⁴⁸Ti in Elliott's model with Majorana exchange and spin–orbit coupling: Casimir bounds

⁴⁸Ti is modelled as two protons and six neutrons in the pf shell, a finite basis of ten oscillator orbitals, outside ⁴⁰Ca. In MeV,
H = −0.02 Q·Q − 0.5 M − 0.5 Σl·s,
where Q = Σ √(16π/5) r²Y₂ is Elliott's quadrupole operator within the shell (oscillator length 1), M sums the exchange of positions over all pairs, and Σl·s is the spin–orbit coupling. Bound the ground-state energy E.

Bounds are rounded outwards (lower ones down, upper ones up). Gaps come from the printed numbers.

E is at least the sum of the terms' separate minima, which group theory bounds. Q·Q = 4C − 3L(L + 1) ≤ 4C, with the SU(3) Casimir C = λ² + μ² + λμ + 3λ + 3μ. The orbital symmetry is a Young diagram of 8 boxes, with at most four columns (for the four spin–isospin states), the first two holding at least 6. Its greatest C comes from giving its rows to orbitals (n_z, n_x, n_y) in an extreme order, with λ = Σ(n_z − n_x) and μ = Σ(n_x − n_y). For [4 2 2],
4·(3,0,0) + 2·(2,1,0) + 2·(2,0,1) = (20, 2, 2), so (λ, μ) = (18, 0) and C = 378.
Another order gives 4·(3,0,0) + 2·(2,1,0) + 2·(1,2,0) = (18, 6, 0), so (λ, μ) = (12, 6) and C = 306.
M is fixed by the diagram, as pairs in a row minus pairs in a column: 8 − 6 = 2.
The best eight of the 13 diagrams are:
diagram | quanta | (λ, μ) | C | M | −0.08 C − 0.5 M
[4 2 2] | (20, 2, 2) | (18, 0) | 378 | 2 | −31.24
[4 2 1 1] | 4·(3,0,0) + 2·(2,1,0) + (2,0,1) + (1,2,0) = (19, 4, 1) | (15, 3) | 333 | 0 | −26.64
[3 3 2] | 3·(3,0,0) + 3·(2,1,0) + 2·(2,0,1) = (19, 3, 2) | (16, 1) | 324 | 0 | −25.92
[3 3 1 1] | 3·(3,0,0) + 3·(2,1,0) + (2,0,1) + (1,2,0) = (18, 5, 1) | (13, 4) | 288 | −2 | −22.04
[4 1 1 1 1] | 4·(3,0,0) + (2,1,0) + (2,0,1) + (1,2,0) + (1,1,1) = (18, 4, 2) | (14, 2) | 276 | −4 | −20.08
[3 2 2 1] | 3·(3,0,0) + 2·(2,1,0) + 2·(2,0,1) + (1,2,0) = (18, 4, 2) | (14, 2) | 276 | −4 | −20.08
[3 2 1 1 1] | 3·(3,0,0) + 2·(2,1,0) + (2,0,1) + (1,2,0) + (1,1,1) = (17, 5, 2) | (12, 3) | 234 | −7 | −15.22
[2 2 2 2] | 2·(3,0,0) + 2·(2,1,0) + 2·(2,0,1) + 2·(1,2,0) = (16, 6, 2) | (10, 4) | 198 | −8 | −11.84

Next, l·s is 3/2 in f7/2, 1/2 in p3/2, −1 in p1/2 and −2 in f5/2. Filling in that order with protons and with neutrons, Σl·s ≤ [2·(3/2)] + [6·(3/2)] = 12. Together, E ≥ −31.24 − 0.5·12 = −37.24 MeV.

The density-matrix conditions DQG (⟨O†O⟩ ≥ 0 for O quadratic in the nucleon operators) and T1, T2 (⟨O†O + OO†⟩ ≥ 0 for cubic O), averaged over isospin with ⟨T²⟩ ≥ 6, treat the terms together. The caps Q·Q ≤ 1512, M ≤ 2 and Σl·s ≤ 12 can be added to them. Gaps to the best upper bound are shares of the quadrupole energy's cap, 30.24 MeV, and the relaxations' means are uncertified.
method | bound | gap | ⟨Q·Q⟩ | ⟨M⟩ | ⟨Σl·s⟩ | time
separate minima | ≥ −37.24 | 19% | – | – | – | –
DQG | ≥ −37.84 | 21% | 1746.78 | 4.79 | 1.00 | 0.3 s
DQG, caps | ≥ −34.45 | 9.3% | 1512.00 | 2.00 | 6.41 | 0.3 s
DQG, T1, T2 | ≥ −33.63 | 6.6% | 1553.66 | 3.31 | 1.79 | 27 s
DQG, T1, T2, caps | ≥ −32.96 | 4.4% | 1512.00 | 2.00 | 3.42 | 30 s
Hartree–Fock | ≤ −29.56 | – | 1392.57 | 1.83 | 1.59 | 0.2 s
diagonalization | ≤ −31.64 | – | 1496.42 | 1.86 | 1.58 | 73 s

The DQG optimum exceeds Q·Q's cap by 234.78 and M's cap by 2.79. Adding one cap alone raises its bound to −34.76 for Q·Q and −35.61 for M, and the other changes nothing to these digits. With T1 and T2, the optimum exceeds Q·Q's cap by 41.66 and M's cap by 1.31. Bounding only the mean of T² admits states of lower isospin, for which these caps needn't hold. In the best trial state, the terms fall short of their caps by 0.02·(1512 − 1496.42) ≈ 0.31 MeV (Q·Q), 0.5·(2 − 1.86) ≈ 0.07 MeV (M) and 0.5·(12 − 1.58) ≈ 5.21 MeV (Σl·s). In all, −32.96 ≤ E ≤ −31.64 MeV, with the lower bound from the row for DQG, T1, T2 and caps, whose own certificate isn't printed. Since no other term can pass its cap, the ground state has ⟨Q·Q⟩ ≥ (31.64 − 0.5·2 − 0.5·12)/0.02 ≥ 1232.